Stability against breakup of d K⁺ p̄ K⁻

Four point charges move in continuous three-dimensional space, with H = Σ pᵢ²/2mᵢ + Σᵢ<ⱼ qᵢqⱼ/rᵢⱼ and ħ = 1. Particles 1 to 4 are d, p̄, K⁺, K⁻, with charges +1, −1, +1, −1 and masses 17.75, 8.88, 4.672, 4.672 in muon masses, so that energies are in muonic hartree. Only Coulomb forces act, and nothing decays. E is the bottom of the spectrum, at zero total momentum. Labels such as 12 name groups of particles. Is there a bound state, and by how much?

All bounds are rounded outwards (lower ones down, upper ones up). Percentages come from the printed numbers and, except the first trial function's, are rounded down.

By the HVZ theorem the continuum starts at the lowest breakup into two fragments. A trial energy proves binding only against lower bounds on those. A fragment with no attraction counts as 0, and a pair with attraction −g/r and ν = 1/mᵢ + 1/mⱼ has −g²/(2ν). Triples are bounded below by a verified local energy (Barta) or by their pairs. Upper bounds come from Gaussians or from their own breakups. Rounded outwards:
12 (d p̄): g = 1, ν = 1/17.75 + 1/8.88, energy [−2.95945, −2.95944]
14 (d K⁻): g = 1, ν = 1/17.75 + 1/4.672, energy [−1.84926, −1.84925]
23 (p̄ K⁺): g = 1, ν = 1/8.88 + 1/4.672, energy [−1.53068, −1.53067]
34 (K⁺ K⁻): g = 1, ν = 1/4.672 + 1/4.672, energy −1.168
123 (d p̄ K⁺): [−2.96432, −2.95944], not shown to be below its pair 12
124 (d p̄ K⁻): [−2.96496, −2.95944], not shown to be below its pair 12
134 (d K⁺ K⁻): [−1.85234, −1.84925], not shown to be below its pair 14
234 (p̄ K⁺ K⁻): [−1.53458, −1.53067], not shown to be below its pair 23

The breakups are:
fragments | their charges | energy
12 + 34 | 0, 0 | [−4.12745, −4.12744]
14 + 23 | 0, 0 | [−3.37994, −3.37992]
124 + 3 | −1, +1 | [−2.96496, −2.95944]
123 + 4 | +1, −1 | [−2.96432, −2.95944]
134 + 2 | +1, −1 | [−1.85234, −1.84925]
234 + 1 | −1, +1 | [−1.53458, −1.53067]
13 + 24 | +2, −2 | 0
The lowest is 12 + 34.

A first trial function is exp(−Σ aᵢⱼrᵢⱼ²), with a₁₂ = 9.9, a₁₄ = 0.026, a₂₃ = 0.018, a₃₄ = 1.5 and the rest zero. Its kinetic energy is (3/2)Σaν ≈ (3/2)(9.9 × 0.1690 + 0.026 × 0.2704 + 0.018 × 0.3267 + 1.5 × 0.4281) ≈ 3.49. Each ⟨1/r⟩ is √(8/(πΩ)), where Ω is the pair's resistance in a network of conductances aᵢⱼ: Ω₁₂ = 0.1009, Ω₁₃ = 22.98, Ω₁₄ = 22.85, Ω₂₃ = 22.99, Ω₂₄ = 22.87, Ω₃₄ = 0.6620. The potential energy is −5.024 + 0.3329 − 0.3338 − 0.3328 + 0.3337 − 1.961 ≈ −6.99. The total, about −3.50, is 15% short of −4.12745.

Sums of such Gaussians, with every aᵢⱼ locally optimized as a random search adds terms, under a growing cap on their widths, give in ball arithmetic the upper bounds U. Margins are relative, and rounded down.
Gaussians | U | margin below −4.12745 | seconds
1 | −3.488 | −15.5% | 0.2
3 | −3.987 | −3.41% | 0.6
8 | −4.107 | −0.496% | 1.6
20 | −4.12379 | −0.0887% | 3.8
60 | −4.12679 | −0.0160% | 7.7
200 | −4.12720 | −0.00606% | 24
With one Gaussian, this search didn't improve on the function above.

The best U stays 2.4×10⁻⁴ above the fragments' upper bound, with ⟨r₂₃⟩ = 24 in the last trial state. So no binding is found, though these bounds don't exclude it. A separate splitting of H into triples gives E ≥ −4.452, so the binding energy is at most 0.325.